The one-dimensional soft-Coulomb model of [He–H–H–H]⁺

Four electrons on a continuous line repel by w(r) = 1/√(r² + 2.25), in atomic units. Fixed nuclei of charges 2, 1, 1 and 1 at x = −4.5, −1.5, 1.5 and 4.5 attract each with v(x) = −2/√((x + 4.5)² + 2.25) − 1/√((x + 1.5)² + 2.25) − 1/√((x − 1.5)² + 2.25) − 1/√((x − 4.5)² + 2.25). E is the lowest singlet, and E′ the lowest triplet. Nuclear repulsion is not included.

Bounds, including those on v and orbital energies, are rounded outwards (lower ones down, upper ones up). Gaps come from the printed numbers.

Cutting the line at ±16 with Neumann conditions can only lower E, and v ≥ −0.347 outside. With one, two, three or four electrons out there, their repulsion dropped and the rest bounded as below, the energy is at least −3.980 − 0.347 = −4.327, −3.001 − 2 × 0.347 = −3.695, −1.702 − 3 × 0.347 = −2.743 or −4 × 0.347 = −1.388. So a lower bound for |x| < 16 holds on the whole line, up to −4.327.

At the nuclei, v(−4.5) = −4/3 − 1/√11.25 − 1/√38.25 − 1/√83.25 = −1.903, v(−1.5) = −2/√11.25 − 2/3 − 1/√11.25 − 1/√38.25 = −1.723, v(1.5) = −2/√38.25 − 1/√11.25 − 2/3 − 1/√11.25 = −1.586 and v(4.5) = −2/√83.25 − 1/√38.25 − 1/√11.25 − 2/3 = −1.346. Inside the cuts, orbitals 1 to 6 have energies of at least −1.702, −1.501, −1.328, −1.134, −0.955, −0.770. Dropping w gives E ≥ −2 × 1.702 − 2 × 1.501 = −6.406.

A preliminary trial state gives E ≤ −4.62. Bazley's inequality w ≥ P[P(w + c)⁻¹P]⁻¹P − c holds for any projection P and shift c > 0. If P keeps the orbital products with energy under the cutoff −4.62 + 6c, all others stay at or above −4.62, and a finite matrix gives the bound. Projected singly, the pairs in the orbitals (1,1,2,2), even or odd under exchange, would trade means for harmonic means:
pair | number | ⟨w⟩ | 1/⟨1/(w + 0.05)⟩ − 0.05
(1,1) even | 1 | 0.478 | 0.429
(1,2) odd | 3 | 0.332 − 0.065 ≈ 0.267 | 0.239
(1,2) even | 1 | 0.332 + 0.065 ≈ 0.397 | 0.324
(2,2) even | 1 | 0.384 | 0.304
First order is about −6.406 + 0.478 + 3 × 0.267 + 0.397 + 0.384 ≈ −4.346. The cutoff −4.32 keeps 289 singlets and gives −4.633. The best trial state's main configurations in the first eight orbitals have these uncertified weights.
orbitals | energy | in that matrix's lowest state | in the best trial state
(1,1,2,2) | −2 × 1.702 − 2 × 1.501 = −6.406 | 0.3545 | 0.3531
(1,1,2,3) | −2 × 1.702 − 1.501 − 1.328 = −6.233 | 0.3074 | 0.3074
(1,1,2,4) | −2 × 1.702 − 1.501 − 1.134 = −6.039 | 0.1838 | 0.1838
(1,2,2,3) | −1.702 − 2 × 1.501 − 1.328 = −6.032 | 0.0528 | 0.0518
(1,1,2,5) | −2 × 1.702 − 1.501 − 0.955 = −5.860 | 0.0206 | 0.0205
(1,2,3,3) | −1.702 − 1.501 − 2 × 1.328 = −5.859 | 0.0130 | 0.0132
(1,1,2,6) | −2 × 1.702 − 1.501 − 0.770 = −5.675 | 0.0095 | 0.0096
all others | – | 0.0584 | 0.0606

Rayleigh–Ritz with walls at ±16 gives upper bounds, and gaps are relative to w's effect, 1.78.
c | cutoff | Neumann states | lower | upper | gap | time
0.05 | −4.32 | 289 | −4.6325 | −4.6299 | 0.15% | 0.13 s
0.2 | −3.42 | 1151 | −4.63099 | −4.63044 | 0.031% | 0.77 s
So −4.63099 ≤ E ≤ −4.63044. Removing electrons in turn (the least spin is lowest, by Lieb–Mattis) leaves [He–H–H–H]²⁺ in [−3.97925, −3.97897], costing 0.65119 to 0.65202, then [He–H–H–H]³⁺ in [−3.00014, −3.00013], costing 0.97883 to 0.97912, then [He–H–H–H]⁴⁺ in [−1.70161, −1.70160], costing 1.29852 to 1.29854.

The same method encloses the other state.
state | bound without w (inside the cuts) | main orbitals and weight | lower | upper | minus E
lowest triplet | −6.233 | (1,1,2,3), 47% | −4.56410 | −4.56344 | [0.06634, 0.06755]

Moving the four nuclei gives:
spacings | nuclear repulsion | that plus E | E′ − E
2, 2, 2 | 4w(2) + 3w(4) + 2w(6) = 2.6256 | [−2.69167, −2.69092] | [0.15255, 0.15470]
2.5, 2.5, 2.5 | 4w(2.5) + 3w(5) + 2w(7.5) = 2.2082 | [−2.73511, −2.73414] | [0.10362, 0.10658]
3, 3, 3 | 4w(3) + 3w(6) + 2w(9) = 1.896839 | [−2.73416, −2.73360] | [0.06634, 0.06755]
3.5, 3.5, 3.5 | 4w(3.5) + 3w(7) + 2w(10.5) = 1.6581 | [−2.7148, −2.7133] | [0.0377, 0.0423]
4.5, 4.5, 4.5 | 4w(4.5) + 3w(9) + 2w(13.5) = 1.3193 | [−2.6602, −2.6572] | [0.0099, 0.0162]
So along this path the total has a local minimum between (2, 2, 2) and (3.5, 3.5, 3.5).